Lattice gas on the oblique lattice, with V₁, V₂, V₃, W₁ and W₂

The infinite oblique lattice consists of the integer points (x, y), with metric R² = 3x² + 2xy + 4y². Each site has an occupation n = 0 or 1, and H = Σ V nᵢnⱼ + Σ W nᵢnⱼnₖ, counting each pair once, with couplings labelled by symmetry class. W₁ acts on every image of the triangle (0,0), (1,0), (0,1) (2 per site). W₂ acts on every image of the triangle (0,0), (1,0), (1,1) (2 per site).

class | R² | example | pairs per site
1 | 3 | (0,0) to (1,0) | 1
2 | 4 | (0,0) to (0,1) | 1
3 | 5 | (1,0) to (0,1) | 1

Bound the least energy per site E₀ at each density θ from 0 to 1, for (V₁, V₂, V₃, W₁, W₂) = (6, 5, 3, 1, −1), (10, 7, 7, −4, 1), (8, 7, 8, −1, 4), (12, 5, 4, 3, 1) and (12, 3, 5, 1, 1).

With spatial averages θ = ⟨n⟩, P = ⟨nᵢnⱼ⟩ and T = ⟨nᵢnⱼnₖ⟩, the energy per site is E = V₁P₁ + V₂P₂ + V₃P₃ + 2W₁T₁ + 2W₂T₂. An inequality that holds in every state of a small cluster can be averaged over all the cluster's symmetry images. That makes it a linear constraint on these moments in any configuration, periodic or not. Below, a, b, c, … are the values on a cluster's sites, in order, and brackets give the classes of their pairs. Coexisting domains of two structures attain the chord between their points (θ, E). Kanamori's method proves a chord to be E₀ by writing E minus the chord as a sum of nonnegative terms.

For (6, 5, 3, 1, −1), E = 6P₁ + 5P₂ + 3P₃ + 2T₁ − 2T₂. A search of periodic cells suggests these structures, with moments (θ, P₁, P₂, P₃, T₁, T₂):
I: the empty lattice; (0, 0, 0, 0, 0, 0); E = 0
II: particles only where x − y ≡ 0 mod 3 (3-site cell); (1/3, 0, 0, 0, 0, 0); E = 0
III: particles only where x + y ≡ 0 mod 2 (2-site cell); (1/2, 0, 0, 1/2, 0, 0); E = 3/2
IV: vacancies only where x − y ≡ 0 mod 3 (3-site cell); (2/3, 1/3, 1/3, 1/3, 0, 1/3); E = 4
V: the full lattice; (1, 1, 1, 1, 1, 1); E = 14

On the triangle a (0,0), b (1,0), c (1,1) [ab in class 1; abc in T₂], L₁ = ⟨ab(1−c)⟩ = P₁ − T₂ ≥ 0.
Chord I–II is exact, as E = 2L₁ + 4P₁ + 5P₂ + 3P₃ + 2T₁ ≥ 0.
On the triangle a (0,0), b (1,0), c (0,1) [ab in class 1; ac in 2; bc in 3; abc in T₁], L₂ = ⟨(1−a)(1−b)(1−c)⟩ = 1 − 3θ + P₁ + P₂ + P₃ − T₁ ≥ 0.
Chord II–III is exact, as E − (9θ − 3) = 2L₁ + 3L₂ + P₁ + 2P₂ + 5T₁ ≥ 0.
On (0,0), (0,1) [in class 2], L₃ = ⟨(1−a)(1−b)⟩ = 1 − 2θ + P₂ ≥ 0.
On (0,0), (1,0) [in class 1], L₄ = ⟨(1−a)(1−b)⟩ = 1 − 2θ + P₁ ≥ 0.
Chord III–IV is exact, as E − (15θ − 6) = 2L₁ + 3L₂ + 2L₃ + L₄ + 5T₁ ≥ 0.
On (0,0), (1,0), (0,1) [ab in 1; ac in 2; abc in T₁], L₅ = ⟨a(1−b)(1−c)⟩ = θ − P₁ − P₂ + T₁ ≥ 0.
Chord IV–V is exact, as E − (30θ − 16) = 2L₁ + 3L₂ + 7L₃ + 6L₄ + 5L₅ ≥ 0.

So at chemical potential μ the ground state has θ = 1/3 for 0 < μ < 9, θ = 1/2 for 9 < μ < 15 and θ = 2/3 for 15 < μ < 30. A linear program at fixed θ also bounds E₀, starting from the range that the one-site moment leaves each term alone (Fréchet's inequalities). The table gives its bound at the θ of II, III and IV as larger clusters are admitted, and the worst gap there, relative to the 20/9 by which IV beats a random arrangement with the same θ, which has E = 56/9.

θ | 1/3 | 1/2 | 2/3 | gap
each term alone (Fréchet) | −2/3 | −1 | 10/3 | 113%
plus L on ≤ 3 sites | 0 | 3/2 | 4 | 0

For (10, 7, 7, −4, 1), E = 10P₁ + 7P₂ + 7P₃ − 8T₁ + 2T₂. The candidates are:
I: θ = 0, E = 0
II: θ = 1/3, E = 0
III: θ = 1/2, E = 7/2
VI: vacancies only where x + y ≡ 0 mod 3 (3-site cell); (2/3, 1/3, 1/3, 2/3, 1/3, 0); E = 23/3
V: θ = 1, E = 18

On (0,0), (1,0), (0,1) [ab in class 1; abc in T₁], L₆ = ⟨ab(1−c)⟩ = P₁ − T₁ ≥ 0.
Chord I–II is exact, as E = 8L₆ + 2P₁ + 7P₂ + 7P₃ + 2T₂ ≥ 0.
Chord II–III is exact, as E − (21θ − 7) = 7L₂ + L₆ + 2P₁ + 2T₂ ≥ 0.
Chord III–VI is exact, as E − (25θ − 9) = 7L₂ + 2L₄ + L₆ + 2T₂ ≥ 0.
On (0,0), (1,0), (1,1) [ab in 1; bc in 2; abc in T₂], L₇ = ⟨b(1−a)(1−c)⟩ = θ − P₁ − P₂ + T₂ ≥ 0.
Chord VI–V is exact, as E − (31θ − 13) = 7L₂ + 2L₃ + 4L₄ + L₆ + 2L₇ ≥ 0.
So θ = 1/3 for 0 < μ < 21, θ = 1/2 for 21 < μ < 25 and θ = 2/3 for 25 < μ < 31. At θ = 1/3 the linear program's bound, with Fréchet's inequalities always kept, drops from 0 to −1/3 without L₆. No other single L matters there.

For (8, 7, 8, −1, 4), E = 8P₁ + 7P₂ + 8P₃ − 2T₁ + 8T₂. The candidates are:
I: θ = 0, E = 0
II: θ = 1/3, E = 0
VII: particles only where x ≡ 0 mod 2 (2-site cell); (1/2, 0, 1/2, 0, 0, 0); E = 7/2
VI: θ = 2/3, E = 29/3
VIII: vacancies only where 2x + y ≡ 0 mod 4 (4-site cell); (3/4, 1/2, 1/2, 1/2, 1/4, 1/4); E = 13
V: θ = 1, E = 29

Chord I–II is exact, as E = 2L₆ + 6P₁ + 7P₂ + 8P₃ + 8T₂ ≥ 0.
Chord II–VII is exact, as E − (21θ − 7) = 7L₂ + P₁ + P₃ + 5T₁ + 8T₂ ≥ 0.
On the parallelogram a (0,0), b (1,0), c (0,1), d (1,1) [ab, cd in 1; ac, bd in 2; bc in 3; abc, bcd in T₁; abd, acd in T₂], ⟨2abcd + b(1−a)(1−c)(1−d) + c(1−a)(1−b)(1−d)⟩ = 2θ − 2P₁ − 2P₂ − 2P₃ + 4T₁ + 2T₂, so L₈ = θ − P₁ − P₂ − P₃ + 2T₁ + T₂ ≥ 0.
Chord VII–VI is exact, as E − (37θ − 15) = 14L₂ + L₄ + L₇ + 6L₈ + T₂ ≥ 0.
Chord VI–VIII is exact, as E − (40θ − 17) = 14L₂ + L₃ + 2L₄ + 2L₇ + 6L₈ ≥ 0.
Chord VIII–V is exact, as E − (64θ − 35) = 8L₂ + 13L₃ + 14L₄ + 6L₅ + 8L₇ ≥ 0.
So θ = 1/3 for 0 < μ < 21, θ = 1/2 for 21 < μ < 37, θ = 2/3 for 37 < μ < 40 and θ = 3/4 for 40 < μ < 64. At θ = 1/2 the linear program's bound drops from 7/2 to 0 without L₂. No other single L matters there.

For (12, 5, 4, 3, 1), E = 12P₁ + 5P₂ + 4P₃ + 6T₁ + 2T₂. The candidates are:
I: θ = 0, E = 0
II: θ = 1/3, E = 0
III: θ = 1/2, E = 2
IV: θ = 2/3, E = 23/3
VIII: θ = 3/4, E = 25/2
V: θ = 1, E = 29

Chord I–II is exact, as E = 12P₁ + 5P₂ + 4P₃ + 6T₁ + 2T₂ ≥ 0.
Chord II–III is exact, as E − (12θ − 4) = 4L₂ + 8P₁ + P₂ + 10T₁ + 2T₂ ≥ 0.
Chord III–IV is exact, as E − (34θ − 15) = 6L₂ + L₃ + 8L₄ + 2L₈ + 8T₁ ≥ 0.
Chord IV–VIII is exact, as E − (58θ − 31) = 6L₂ + 9L₃ + 16L₄ + 8L₅ + 2L₈ ≥ 0.
Chord VIII–V is exact, as E − (66θ − 37) = 4L₂ + 13L₃ + 20L₄ + 10L₅ + 2L₇ ≥ 0.
So θ = 1/3 for 0 < μ < 12, θ = 1/2 for 12 < μ < 34, θ = 2/3 for 34 < μ < 58 and θ = 3/4 for 58 < μ < 66. At θ = 1/2 the linear program's bound drops from 2 to 0 without L₂. No other single L matters there.

For (12, 3, 5, 1, 1), E = 12P₁ + 3P₂ + 5P₃ + 2T₁ + 2T₂. The candidates are:
I: θ = 0, E = 0
II: θ = 1/3, E = 0
VII: θ = 1/2, E = 3/2
IV: θ = 2/3, E = 22/3
VIII: θ = 3/4, E = 11
V: θ = 1, E = 24

Chord I–II is exact, as E = 12P₁ + 3P₂ + 5P₃ + 2T₁ + 2T₂ ≥ 0.
Chord II–VII is exact, as E − (9θ − 3) = 3L₂ + 9P₁ + 2P₃ + 5T₁ + 2T₂ ≥ 0.
Chord VII–IV is exact, as E − (35θ − 16) = 7L₂ + 9L₄ + 2L₅ + 2L₈ + 3T₁ ≥ 0.
Chord IV–VIII is exact, as E − (44θ − 22) = 7L₂ + 3L₃ + 12L₄ + 5L₅ + 2L₈ ≥ 0.
Chord VIII–V is exact, as E − (52θ − 28) = 5L₂ + 7L₃ + 16L₄ + 7L₅ + 2L₇ ≥ 0.
So θ = 1/3 for 0 < μ < 9, θ = 1/2 for 9 < μ < 35, θ = 2/3 for 35 < μ < 44 and θ = 3/4 for 44 < μ < 52. At θ = 1/2 the linear program's bound drops from 3/2 to 0 without L₂. No other single L matters there.

The searches whose results were kept took 0.6 s.